17 + 1 + 3 unequal charges on the sphere S⁴ with the inverse-cube repulsion 1/r³

21 classical particles lie on the unit sphere in ℝ⁵: 17 of kind A with charge q = 1, 1 of kind B with charge q = 3 and 3 of kind C with charge q = 10. A pair at chord distance r has the energy qq′ times 1/r³. Enclose the lowest total energy E₀.

Bounds are rounded outwards (lower ones down, upper ones up). Unless stated otherwise, gaps come from the printed bounds.

With t = x·y = 1 − r²/2, two unit charges have f(t) = 1/(2 − 2t)^(3/2). The zonal polynomials of S⁴ are P₁ = t, P₂ = (5t² − 1)/4, P₃ = (7t³ − 3t)/4, P₄ = (21t⁴ − 14t² + 1)/8, … By the addition theorem, Σ_ij z_i z_j P_k(t_ij) ≥ 0 for any weights z.

First take z = q. Then any h = Σ c_k P_k ≤ f with c₁, c₂, … ≥ 0 gives E₀ ≥ [2500c₀ − 326h(1)]/2, as Σq = 50 and Σq² = 326. That is the Delsarte–Yudin problem for M = 1250/163 ≈ 7.669 equal particles. If their low multipoles vanished, a particle's partners would have Σ t^j = M⟨t^j⟩ − 1, with the uniform average ⟨t^j⟩, that is −1, 0.5337, −1, … The best h of degree m touches f at the nodes t of their Gauss or Radau rule, with weights w, and proves 163 Σ w f. The table uses the unrounded t and w.
m | t (w) | f(t) | lower bound
1 | −0.150 (6.67) | 0.2867 | 311.6
2 | −1 (0.49), −0.082 (6.18) | 0.1250, 0.3140 | 326.1

A single h touches f at the same t for all pairs, whatever their charges. Instead give pairs of the kinds a and b their own h_ab = c_ab + Σ G_k[a, b] P_k ≤ f. If the matrices G_k are positive semidefinite, each multipole term T_k = ½ Σ_ij q_i q_j G_k[a_i, a_j] P_k(t_ij) is nonnegative, and E is a constant plus Σ_pairs qq′(f − h_ab) + Σ T_k. A certificate of degree 3, checked in interval arithmetic, is
h_AA = 0.52847 + 1.0047 P₁ + 0.9942 P₂ + 0.6574 P₃
h_AB = 0.51393 + 0.853 P₁ + 0.7267 P₂ + 0.3726 P₃
h_AC = 0.44004 + 0.593 P₁ + 0.3465 P₂ + 0.0686 P₃
h_BC = 0.41409 + 0.5036 P₁ + 0.2533 P₂ + 0.0389 P₃
h_CC = 0.35819 + 0.3502 P₁ + 0.1208 P₂ + 0.0072 P₃
The lone B has no pair of its own, and G_k[B, B] = 0.7244, 0.5313, 0.2112. The G_k pass an exact positivity test, with determinants 1.9×10⁻⁸, 3.8×10⁻⁹, 2.7×10⁻¹⁰. The constant is qq′c_ab for each pair, less ½q² Σ_k G_k[a, a] for each particle:
E₀ ≥ 136 × 0.52847 + 51 × 0.51393 + 510 × 0.44004 + 90 × 0.41409 + 300 × 0.35819 − 8.5 × 2.6563 − 4.5 × 1.4669 − 150 × 0.4782 = 366.31825.

Semidefinite programs give the best certificates. The middle columns are the dual optimum's nearest shell with at least 0.05 partners, as t (partners), and are uncertified.
degree | A around A | A around B | A around C | B around C | C around C | lower bound | seconds
1 | 0.067 (16) | 0.025 (17) | −0.11 (17) | −0.16 (1) | −0.322 (2) | 321.4 | 0.06
2 | 0.279 (11.95) | 0.208 (13.61) | −0.01 (17) | −0.111 (1) | −0.425 (1.87) | 350.1 | 0.1
3 | 0.443 (8.49) | 0.301 (12.16) | 0.022 (15.86) | −0.114 (0.91) | −0.391 (2) | 366.35 | 0.1
4 | 0.478 (6.86) | 0.301 (10.63) | 0.059 (15.79) | −0.106 (1) | −0.342 (1.57) | 371.37 | 0.2
5 | 0.477 (6.64) | 0.334 (9.71) | 0.073 (15.36) | −0.101 (1) | −0.358 (1.61) | 372.23 | 0.2
9 | 0.477 (6.64) | 0.334 (9.71) | 0.073 (15.36) | −0.101 (1) | −0.358 (1.61) | 372.23 | 0.5
16 | 0.477 (6.64) | 0.334 (9.71) | 0.073 (15.36) | −0.101 (1) | −0.358 (1.61) | 372.23 | 0.96

The best of 800 numerical descents has its nearest pairs in these ranges (up to four in a row).
pairs | t (partners) | energy of all such pairs
A around A | 0.59 to 0.32 (6.82), 0.25 (0.12), 0.05 to −0.11 (2.35), −0.18 to −0.59 (5.65) | 73.979
A around B | 0.4 to 0.29 (10), −0.43 to −0.46 (5), −0.56 (1), −1 (1) | 23.779
A around C | 0.19 to 0.11 (10), 0.03 to 0.0008 (2), −0.1 (1), −0.29 (1) | 184.535
B around C | −0.12 (1) | 26.682
C around C | −0.37 (2) | 66.094
So 372.23 ≤ E₀ ≤ 375.07. Relative to the upper bound, the gap is 13% with a single h of degree 2, and with matrices 14% at degree 1, 6.7% at 2, 2.3% at 3, 0.99% at 4, 0.76% at 5, 0.76% at 9 and 0.76% at 16.

From unrounded values, the last gap comes from f − h on AC pairs (24%), T₅ (21%), f − h on AA pairs (19%), T₄ (14%) and other terms, each no larger (22% in all). In the degree-16 certificate, the top eigenvectors of G₁, G₂, …, times the charges, weight a C 5.55, 3.05, 0.74, −1.23, −1.9 times as much as an A, against the charge ratio 10.